Four spinless fermions in a triple well, in one dimension

Four spinless fermions (ħ = m = 1) move in the continuum on the whole line, in the potential v(x) = −5/cosh²(x + 2.5) − 5/cosh²(x + 0.5) − 5/cosh²(x − 2.5). They have the Rydberg-dressed repulsion w(r) = 2/[1 + r⁶]. E is the lowest level, and E′ the second level.

Bounds, including those on v and orbital energies, are rounded outwards (lower ones down, upper ones up). Gaps come from the printed numbers.

Cutting the line at ±14 with Neumann conditions can only lower E, and v ≥ −0.001 outside. With one, two, three or four particles out there, their repulsion dropped and the rest bounded as below, the energy is at least −11.917 − 0.001 = −11.918, −8.286 − 2 × 0.001 = −8.288, −4.553 − 3 × 0.001 = −4.556 or −4 × 0.001 = −0.004. So a lower bound for |x| < 14 holds on the whole line, up to −11.918.

Inside the cuts, orbitals 1 to 8 have energies of at least −4.553, −3.915, −3.730, −2.393, −1.685, −1.113, −0.369, −0.015. Dropping w gives E ≥ −4.553 − 3.915 − 3.730 − 2.393 = −14.591.

A preliminary trial state gives E ≤ −13.19. Bazley's inequality w ≥ P[P(w + c)⁻¹P]⁻¹P − c holds for any projection P and shift c > 0. If P keeps the orbital products with energy under the cutoff −13.19 + 6c, all others stay at or above −13.19, and a finite matrix gives the bound. Projected singly, the pairs in the orbitals (1,2,3,4), even or odd under exchange, would trade means for harmonic means:
pair | number | ⟨w⟩ | 1/⟨1/(w + 0.15)⟩ − 0.15
(1,2) odd | 1 | 0.945 − 0.606 ≈ 0.339 | 0.103
(1,3) odd | 1 | 0.021 − 0.010 ≈ 0.011 | 0.004
(1,4) odd | 1 | 0.822 − 0.263 ≈ 0.559 | 0.165
(2,3) odd | 1 | 0.0445 − 0.0330 ≈ 0.0115 | 0.0051
(2,4) odd | 1 | 0.789 − 0.223 ≈ 0.566 | 0.112
(3,4) odd | 1 | 0.094 − 0.020 ≈ 0.074 | 0.017
First order is about −14.591 + 0.339 + 0.011 + 0.559 + 0.0115 + 0.566 + 0.074 ≈ −13.031. The cutoff −12.29 keeps six states and gives −13.906. The final trial state's main configurations in the first eight orbitals have these uncertified weights.
orbitals | energy | in that matrix's lowest state | in the final trial state
(1,2,3,4) | −4.553 − 3.915 − 3.730 − 2.393 = −14.591 | 0.9924 | 0.9114
(1,2,3,5) | −4.553 − 3.915 − 3.730 − 1.685 = −13.883 | 0.0040 | 0.0325
(1,3,4,6) | −4.553 − 3.730 − 2.393 − 1.113 = −11.789 | left out | 0.0143
(1,2,3,7) | −4.553 − 3.915 − 3.730 − 0.369 = −12.567 | 0.0018 | 0.0107
(1,3,4,5) | −4.553 − 3.730 − 2.393 − 1.685 = −12.361 | 0.0008 | 0.0089
(1,2,3,6) | −4.553 − 3.915 − 3.730 − 1.113 = −13.311 | 0.0006 | 0.0046
(1,2,3,8) | −4.553 − 3.915 − 3.730 − 0.015 = −12.213 | left out | 0.0026
all others | – | 0.0004 | 0.0150

Rayleigh–Ritz with walls at ±14 gives upper bounds, and gaps are relative to w's effect, 1.37.
c | cutoff | Neumann states | lower | upper | gap | time
0.15 | −12.29 | 6 | −13.91 | −13.10 | 59% | 60 ms
0.3 | −11.39 | 18 | −13.69 | −13.17 | 38% | 80 ms
0.5 | −10.19 | 48 | −13.52 | −13.18 | 25% | 0.11 s
0.7 | −8.99 | 125 | −13.39 | −13.19 | 15% | 0.14 s
1 | −7.19 | 413 | −13.302 | −13.214 | 6.4% | 0.30 s
With fewer states, Neumann cuts at ±3 give −14.142 inside but only −17.118 outside, and walls there give −10.880. Neumann cuts at ±5 give −13.255 inside and −12.046 outside, and walls there give −13.221. Altogether −13.255 ≤ E ≤ −13.221, with the lower bound from the cuts at ±5 and the upper bound from the walls at ±5.

The same method encloses the other states.
state | bound without w (inside the cuts) | main orbitals and weight | lower | upper | minus E
second level | −13.883 | (1,2,3,5), 90% | −12.773 | −12.698 | [0.448, 0.557]
third level | −13.311 | (1,2,3,6), 76% | −12.209 | −12.141 | [1.012, 1.114]

Other repulsions give:
w | E | E′ − E
0.2/[1 + r⁶] | [−14.4383, −14.4356] | [0.6846, 0.6896]
0.5/[1 + r⁶] | [−14.225, −14.211] | [0.643, 0.670]
1/[1 + r⁶] | [−13.895, −13.855] | [0.571, 0.645]
3/[1 + r⁶] | [−12.79, −12.66] | [0.22, 0.59]